The transverse-field Ising model on a strip of 9 edge-sharing triangles, at Γ = 2

With Pauli matrices on 11 sites, H = C − Γ Σ Xᵢ and C = Σ J ZᵢZⱼ over 19 bonds:
J = 1 on the path 1–2–…–11, 1–3, 2–4, 3–5, 4–6, 5–7, 6–8, 7–9, 8–10, 9–11
Bound the lowest energy E₀.

Bounds are rounded outwards (lower ones down, upper ones up), and the values g(b) are rounded down before they are summed. Errors come from the printed bounds.

C is least, −9, in 14 configurations, such as {2,3,6,9,10} down, which frustrates 2–3, 4–5, 5–7, 7–8, 9–10. So −9 − 11×2 = −31 ≤ E₀ ≤ −22, the energy with every X = 1. Give each site half of its bonds' energy, of size at most ½Σ|J|. Xᵢ anticommutes with that, so E₀ ≥ −2×√(2² + 1²) − 2×√(2² + 1.5²) − 7×√(2² + 2²) ≥ −29.272. That ignores frustration. Sharing out only 0.6C, and bounding the rest by C's minimum, E₀ ≥ −0.4×9 − 2×√(2² + 0.6²) − 2×√(2² + 0.9²) − 7×√(2² + 1.2²) ≥ −28.490.

No off-diagonal element is positive, so E₀ ≥ min Hψ/ψ over configurations, for any ψ > 0 (Barta). Take ψ = r^(C/2) with r = 0.82. If flipping site i raises C by 2bᵢ, then Hψ/ψ = Σ g(bᵢ) with g(b) = −b/2 − 2×0.82ᵇ, which is at least −2.905 at b = 4, −2.603 at 3, −2.345 at 2, −2.14 at 1, −2 at 0, −1.94 at −1, −1.975 at −2, −2.128 at −3, −2.424 at −4. The worst configuration at each value of C:
C | configurations | down spins of the worst | Hψ/ψ
−9 | 14 | {2,3,6,9,10} | g(4) + 6g(2) + 2g(1) + 2g(0) ≥ −25.255
−7 | 96 | {2,3,6,9} | 2g(4) + 3g(2) + g(1) + 4g(0) + g(−1) ≥ −24.925
−5 | 256 | {2,3,5,6,7,9,10} | 2g(4) + 2g(2) + 2g(1) + 3g(0) + 2g(−2) ≥ −24.73
−3 | 372 | {1,2,4,5,8} | 2g(4) + 2g(2) + 3g(0) + 2g(−1) + 2g(−2) ≥ −24.33
−1 | 384 | {1,4,7} | 2g(4) + g(2) + g(1) + 3g(0) + 3g(−2) + g(−3) ≥ −24.348
1 | 336 | {2,3,6} | g(4) + 3g(2) + g(1) + g(0) + 3g(−2) + g(−3) + g(−4) ≥ −24.557
3 | 234 | {2…7,9,10} | g(4) + 2g(2) + g(1) + g(0) + g(−1) + 3g(−2) + 2g(−4) ≥ −24.448
5 | 152 | {2,5} | g(4) + g(3) + 3g(0) + 3g(−2) + g(−3) + 2g(−4) ≥ −24.409
7 | 110 | {1,4} | g(4) + g(2) + g(1) + g(0) + 3g(−2) + g(−3) + 3g(−4) ≥ −24.715
9 | 48 | {2,3} | 2g(2) + g(1) + g(0) + 2g(−2) + g(−3) + 4g(−4) ≥ −24.604
11 | 20 | {2…10} | 2g(2) + 2g(−1) + 2g(−2) + 5g(−4) ≥ −24.64
13 | 20 | {2} | g(3) + g(0) + 3g(−2) + g(−3) + 5g(−4) ≥ −24.776
15 | 4 | {1} | g(2) + g(−1) + 2g(−2) + g(−3) + 6g(−4) ≥ −24.907
19 | 2 | {} | 2g(−2) + 2g(−3) + 7g(−4) ≥ −25.174
So Barta's bound is E₀ ≥ −25.255.

The eigenvector certifies −23.83614 ≤ E₀ ≤ −23.83613. It has mean X ≈ 0.93, and weight ≈ 0.045 on the 14 minima of C. Optimized Barta and Rayleigh bounds, with sizes counted after symmetry, and errors from that upper end relative to the 1.83613 that it gains below −22:
  log ψ ∝ C (1 parameter): −25.243 (77%) and −23.797 (2.1%)
  a weight per bond (10 parameters): −24.814 (53%) and −23.806 (1.6%)
  + ZᵢZⱼ at distance 2 (18 parameters, 0.2 s): −24.112 (15%) and −23.8338 (0.13%)
  + all ZᵢZⱼ (30 parameters, 0.2 s): −23.986 (8.2%) and −23.83554 (0.032%)
  + any function of each bᵢ (39 parameters, 0.3 s): −23.885 (2.7%) and −23.83606 (<0.01%)
Minimizing ⟨H⟩ subject only to ⟨O†O⟩ ≥ 0 needs no enumeration. It gives −23.933 (5.3%; 96 moments) with O spanned by 1 and single Paulis, −23.933 (5.3%; 242 moments) with bond ZZ too and −23.8381 (0.11%; 1772 moments, 2 s) with all bond strings.

The two simple lower bounds at other fields, each retuned, with wC shared out among the sites and the rest bounded by C's minimum:
Γ | w | anticommutation ≥ | r | Barta ≥ | E₀ ≤
0.25 | 0.1 | −11.47 | 0.521 | −10.19 | −9.64
1 | 0.3 | −18.75 | 0.723 | −15.86 | −14.17
3 | 0.9 | −38.24 | 0.867 | −35.43 | −34.31
10 | 1 | −111.71 | 0.9533 | −110.86 | −110.44